Beyond T2 with three-electron density matrices: selenoformaldehyde (H₂CSe) with C–H1 at 1.3 Å, (8e, 7o)

The model geometry is planar C2v, with these bond lengths in Å: C–Se 1.74; each C–H 1.10. Angle: H1–C–H2 116°. From there C–H1 is set to 1.3 Å, the pieces moving rigidly. H is the Coulomb Hamiltonian of 8 electrons in the 7 natural orbitals of a ¹A′ CASSCF/cc-pVDZ solution, with 17 inner orbitals (13 a′, 4 a″) kept full. This finite model is defined by its integrals in double precision, and its lower bounds say nothing about the continuum.

Orbitals (Cs labels; main atomic weights):
1 (a′): on Se; Se 4s 85%, C 2p 8%
2 (a′): σ(C–Se); Se 4p 46%, C 2p 24%
3 (a′): σ(C–H1); C 2p 47%, H1 1s 43%
4 (a″): π(C–Se); Se 4p 56%, C 2p 43%
5 (a″): π*(C–Se); C 2p 56%, Se 4p 43%
6 (a′): σ*(C–H1); H1 1s 44%, C 2s 24%, C 2p 18%
7 (a′): σ*(C–Se); C 2p 37%, Se 4p 36%

The determinant Φ with occupations |2222000⟩ lies at −2438.7770 hartree. E is H's lowest singlet eigenvalue, in millihartree (mEh) from there, and −E will be called the correlation energy. How much of the gap that the two-electron conditions leave do the four three-electron conditions close, and which of them matter?

Energy bounds are rounded outwards (lower ones down, upper ones up). The gaps and percentages that follow come from the printed numbers, except the last sentence's shares, which are rounded to add up to 100%.

⟨H⟩ is linear in the one- and two-electron density matrices (the moments), so its minimum under conditions that every state obeys is a lower bound, here certified in interval arithmetic. The minimizing moments are called the optimum. With annihilators a, occupations n = a†a and their total N, ⟨B†B⟩ ≥ 0 for any linear combination B of monomials aa (D), a†a† (Q) or a†a (G). For aaa (T1) or a†aa (T2), the three-electron terms cancel in ⟨B†B + BB†⟩ ≥ 0. The moments are spin-invariant, and obey the sum rules ⟨X(N − 8)⟩ = ⟨XS_z⟩ = 0 for X = 1 or a†a.

Full CI (260 ¹A′ functions) gives a state Ψ with the leading weights |2222000⟩ 0.917, |2220200⟩ 0.039, |2202020⟩ 0.0090, |2121101⟩ 0.0074, |2121110⟩ 0.0049, |2211101⟩ 0.0035. Ψ proves E ≤ −92.2608 and is numerically exact, so a lower bound's gap to that is its own slack. With two-electron moments alone:
conditions | E ≥ | gap | gap over −E | seconds
DQG | −100.14 | 7.8792 | 8.5% | 0.3
DQG+T1 | −94.93 | 2.6692 | 2.9% | 0.7
DQG+T1+T2 | −92.615 | 0.3542 | 0.38% | 4.0

T1 and T2 each ask only that a sum of two squares be positive. With three-electron moments as further unknowns, each square can be held positive alone: ⟨B†B⟩ ≥ 0 for B of type aaa (D3) and a†a†a† (Q3), which add up to T1, and a†aa (E3) and a†a†a (F3), which add up to T2. The sum rules, now also with X = a†a†aa, tie the 56 electron triples to the 28 pairs. The unknowns grow from 365 to 3,903, and the new conditions are matrices of these sizes, by spatial symmetry.
operators | a′ | a″
D3, Q3, spin 1/2 | 60 | 52
D3, Q3, spin 3/2 | 15 | 20
E3, F3, spin 1/2 | 185 | 158
E3, F3, spin 3/2 | 75 | 72

Each line below adds some of them to DQG+T1+T2. An eigenvalue is the least value of a condition's mean square over B with coefficients of norm 1, and the last column has those below −10⁻⁵ of the conditions left out, at the optimum found. That optimum is uncertified. Its three-electron moments do not enter ⟨H⟩ and need not be unique, so one violated inequality can sometimes be mended at no cost, even where the whole condition cannot.
added | E ≥ | gap over −E | share of the DQG+T1+T2 gap closed | seconds | eigenvalues
D3 and Q3 | −92.615 | 0.38% | 0% | 65 | E3 −0.0036, F3 −0.0037
E3 | −92.3498 | 0.096% | 75% | 70 | Q3 −0.00032, F3 −0.00050
F3 | −92.3018 | 0.044% | 88% | 75 | D3 −0.00018, Q3 −0.00001, E3 −0.00035
E3 and F3 | −92.2721 | 0.012% | 97% | 84 | –
all four | −92.2716 | 0.012% | 97% | 66 | –

With D3 and Q3, the optimum violates F3, for example on orbitals 1 [on Se], 5 [π*(C–Se)] and 7 [σ*(C–Se)]. Take B₁ = a†₅↑a†₇↑a₁↓, B₂ = a†₁↑a†₇↑a₅↓ and B₃ = a†₁↑a†₅↑a₇↓.
rounded mean of | Ψ | optimum
B₁†B₁ = n₁↓(1−n₅↑)(1−n₇↑) = n₁↓ − n₁↓n₅↑ − n₁↓n₇↑ + n₁↓n₅↑n₇↑ | 0.93571 | 0.93509
B₂†B₂ = (1−n₁↑)n₅↓(1−n₇↑) | 0.00071 | 0.00064
B₃†B₃ = (1−n₁↑)(1−n₅↑)n₇↓ | 0.00033 | 0.00025
B₁†B₂ = −(1−n₇↑)a†₁↑a†₁↓a₅↓a₅↑ | 0.02090 | 0.02112
B₁†B₃ = (1−n₅↑)a†₁↑a†₁↓a₇↓a₇↑ | −0.01485 | −0.01488
B₂†B₃ = −(1−n₁↑)a†₅↑a†₅↓a₇↓a₇↑ | −0.00031 | 0.00001
For B = B₁ − 17B₂ + 21B₃, the last column gives ⟨B†B⟩ = 0.93509 + 289×0.00064 + 441×0.00025 − 34×0.02112 − 42×0.01488 − 714×0.00001 = −0.11988, against 0.17347 in Ψ. T2 lets this pass, because the optimum's ⟨BB†⟩ is about 26, which makes up for it. Imposing this 3×3 block alone gains next to nothing.

With E3, the optimum violates F3, for example on orbitals 1 [on Se], 3 [σ(C–H1)] and 4 [π(C–Se)]. Take B₁ = a†₁↑a†₄↑a₁↓ and B₂ = a†₁↑a†₃↑a₄↓.
rounded mean of | Ψ | optimum
B₁†B₁ = (1−n₁↑)n₁↓(1−n₄↑) = n₁↓ − n₁↑n₁↓ − n₁↓n₄↑ + n₁↑n₁↓n₄↑ | 0.00008 | 0.00003
B₂†B₂ = (1−n₁↑)(1−n₃↑)n₄↓ | 0.00003 | 0.00003
B₁†B₂ = (1−n₁↑)a†₁↓a†₃↑a₄↓a₄↑ | 0.00000 | −0.00008
In the last column the cross term's size exceeds the Cauchy–Schwarz limit √(0.00003×0.00003) = 0.00003. For B = B₁ + B₂, ⟨B†B⟩ = 0.00003 + 0.00003 − 2×0.00008 = −0.00010, against 0.00011 in Ψ. T2 lets this pass, because the optimum's ⟨BB†⟩ is about 0.047, which makes up for it. Imposing this 2×2 block alone gains next to nothing.

The optima can be compared with Ψ. In this selection, n with no arrow counts both spins, and S is an orbital's spin.
rounded mean of | Ψ | all four | DQG+T1+T2 | DQG
n₁ | 1.997 | 1.997 | 1.997 | 1.995
n₂ | 1.970 | 1.970 | 1.969 | 1.965
n₃ | 1.963 | 1.963 | 1.962 | 1.959
n₄ | 1.899 | 1.899 | 1.899 | 1.887
n₅ | 0.104 | 0.104 | 0.104 | 0.118
n₆ | 0.038 | 0.038 | 0.038 | 0.042
n₇ | 0.030 | 0.030 | 0.030 | 0.033
a†₅↑a†₅↓a₄↓a₄↑ | −0.195 | −0.195 | −0.195 | −0.206
a†₆↑a†₆↓a₃↓a₃↑ | −0.097 | −0.097 | −0.097 | −0.106
a†₇↑a†₇↓a₂↓a₂↑ | −0.050 | −0.050 | −0.051 | −0.064
S₄·S₅ | −0.009 | −0.009 | −0.009 | −0.007
S₂·S₇ | −0.005 | −0.005 | −0.005 | −0.005

So −92.2716 ≤ E ≤ −92.2608. The three-electron conditions divide the gap by about 0.3542/0.0108 = 33, for 17 times the run time. What is left is the sum of the certificate's squares in Ψ. In the one found, before rounding, F3 holds 53%, E3 holds 43%, Q3 holds 3% and the others 1%.